A Delsarte–Yudin test of 3 mutually unbiased bases in dimension 19 as a ground state of 1/r⁴ on ℂP¹⁸

N = 57 pure states of a system with 19 levels act as classical particles. Unit vectors x and y have the distance r = √(1 − |⟨x,y⟩|²). The energy E sums 1/r⁴ over all 1596 pairs, and E₀ is its minimum. The candidate is 3 of the 20 mutually unbiased bases that are known to exist here.

Bounds are rounded outwards (lower ones down, upper ones up). Unlike other decimals, differences from a bound (also as percentages) use its printed value.

A vector is orthogonal to the 18 others of its basis, and has squared overlap 1/19 with the 38 in other bases.

With t = |⟨x,y⟩|², a pair has f(t) = 1/(1 − t)². The zonal polynomials of ℂP¹⁸ are P₁ = (19t − 1)/18, P₂ = (210t² − 40t + 1)/171, P₃ = (1771t³ − 693t² + 63t − 1)/1140, … Decimals are calculated from unrounded values, and then rounded.
t | partners n | f | P₁ | P₂ | P₃
0 | 18 | 1 | −1/18 | 1/171 | −1/1140
1/19 | 38 | 361/324 | 0 | −21/6859 | 374/651605
So E/N = ½ Σ n f = 9775/324. The candidate's structure factors S_k = 1 + Σ n P_k are S₁ = 0, S₂ = 357/361, S₃ = 69003/68590, so it's a 1-design. Any configuration's S_k are sums of squares, and for h = Σ c_k P_k,
2E/N = 57c₀ − h(1) + Σ n (f − h) + Σ_(k≥1) c_k S_k.
A bound needs h ≤ f and c₁, c₂, … ≥ 0.

Interpolating f at its own 0, 1/19, 1/19 gives Newton coefficients 1, 703/324, 2527/729, and h = 1819/1620 + (1219/486) P₁ + (6859/2430) P₂. It proves E₀/N ≥ 28.774, and misses the candidate by (c₂S₂)/2 ≈ 1.40.

With S₁ = 0 the 56 partners have the mean t = 1/28, so Jensen's inequality suggests a tangent there. At t = 1/28, f = 784/729 and f′ = 43904/19683, so the tangent is h = 46256/41553 + (87808/41553) P₁. The slack f − h = (784/19683)(t − 1/28)²(83 − 56t)/(1 − t)² is nonnegative on [0, 1). Hence E₀/N ≥ (57c₀ − h(1))/2 = (57 × 46256/41553 − 784/243)/2, and
30.1124 ≤ E₀/N ≤ 30.1698.

These bounds differ by 0.0574, which is 4.3% of the 1.33 saved over random positions. Of the slack, 66.3% comes from t = 0 and 33.7% from t = 1/19. The candidate is not a ground state: numerical descent reaches a verified E/N ≤ 30.1127, which is below the candidate's E/N by 0.0571, or 99% of the gap. So 30.1124 ≤ E₀/N ≤ 30.1127.